13 repelling beads joined by 15 springs

Classical beads a to m move in three dimensions. Each of the springs ab, ah, ak, bc, bd, be, ef, ek, fg, fl, fm, gh, gk, hi, hj has the energy r²/2, and each of the 78 pairs of beads adds 1/r, r being their distance. Springs can cross. Enclose the lowest energy E₀.

Bounds are rounded outwards (lower ones down, upper ones up), the best c down, and energies in other dimensions up. Unless stated otherwise, gaps come from the printed bounds.

For any w > 0, 1/r ≥ m(w) − wr²/2 with m = (3/2)w^(1/3), and equality at w = 1/r³. Giving each pair a weight w leaves Σ m(w) plus a quadratic form in the positions, with the matrix Ω = L − L(w), where L is the springs' graph Laplacian and L(w) that of the weights. So Ω ⪰ 0 proves E₀ ≥ Σ m(w).

Equal weights. The degrees are 3, 4, 1, 1, 3, 4, 3, 4, 1, 1, 3, 1, 1, and det(λ − L) = λ(λ − 1)³(λ − 5)²(λ² − 3λ + 1)²(λ³ − 11λ² + 34λ − 26). Its lowest nonzero root, 0.382, must cover the eigenvalue 13w of L(w), so w = 0.02938 (rounded down) and E₀ ≥ 36.10.

Paths. There are 15, 24, 21, 18 pairs at graph distances D = 1, 2, 3, 4. Try w = c/D³. By Cauchy–Schwarz a pair's r² is at most D times the sum of r² along a shortest path, so it loads each spring there by c/D², shared equally among such paths. The loads, divided by c, are
ab ah be ef fg gh: 1 + 4/4 + 6/9 + 6/16 = 3.0417
bc bd fl fm hi hj: 1 + 3/4 + 3/9 + 5/16 = 2.3958
ak ek gk: 1 + 2/4 + 3/9 + 2/16 = 1.9583
Loads up to 1 keep Ω ⪰ 0, so c ≈ 0.3288. The unrounded c gives m ≈ 1.0353, 0.5176, 0.3451, 0.2588 and E₀ ≥ 39.85. Testing Ω directly allows c = 0.4245, for 43.40.

Free weights. E is convex in the Gram matrix of the beads, so its minimum in 12 dimensions is easy to find, and its unrounded distances give the best w, here rounded down.
pairs | D | r | w | m | r in 3D
ab ah be ef fg gh | 1 | 1.623 | 0.233 | 0.92302 | 1.62
ak ek gk | 1 | 1.125 | 0.701 | 1.33249 | 1.12
bc bd fl fm hi hj | 1 | 1.357 | 0.4 | 1.10521 | 1.36
ac ad ai aj ce de el em gi gj gl gm | 2 | 2.685 | 0.0516 | 0.55844 | 2.69
ae ag eg | 2 | 1.936 | 0.137 | 0.77327 | 1.94
bf bh fh | 2 | 3.224 | 0.0298 | 0.46505 | 3.23
bk fk hk | 2 | 1.869 | 0.153 | 0.80227 | 1.86
cd ij lm | 2 | 1.722 | 0.195 | 0.86983 | 1.72
af bg eh | 3 | 2.979 | 0.0378 | 0.50341 | 2.98
bi bj bl bm cf ch df dh fi fj hl hm | 3 | 4.253 | 0.0129 | 0.35179 | 4.26
ck dk ik jk kl km | 3 | 3.041 | 0.0355 | 0.49299 | 3.04
al am cg dg ei ej | 4 | 4.119 | 0.0143 | 0.36409 | 4.13
ci cj cl cm di dj dl dm il im jl jm | 4 | 5.185 | 0.00717 | 0.28924 | 5.05–5.33
Ω has the diagonal 1.286, 2.432, 0.198, 0.198, 1.286, 2.432, 1.286, 2.432, 0.198, 0.198, 0.225, 0.198, 0.198, and exact elimination finds only the positive pivots 1.29, 1.97, 0.03, 0.005, 0.272, 0.993, 0.663, 0.254, 0.002, 0.001, 0.001, 0.001. So E₀ ≥ 45.944. Weights of 14 digits (0.02 s) give 45.9812, and with the best of 150 descents in 3D,
45.9812 ≤ E₀ ≤ 45.9841.

Relative to the upper bound, the gap is 21% with equal weights, 13% with paths, 5.6% with the best c and 0.0063% with free weights. The relaxed optimum spans 6 dimensions (numerically), with Σx² = 32.5, 32.5, 1.48, 1.48, 1.48, 0.0334 along its principal axes. The trial has Σx² = 32.6, 32.6, 4.43. Of the gap, from unrounded values, 0.3% is the quadratic form Ω, and the tangents lose 99.7%, led by the rows of ci (95.0%) and ak (1.8%). The best energies found in 1D (60.1804) and in 2D (46.1383) obey the same bound.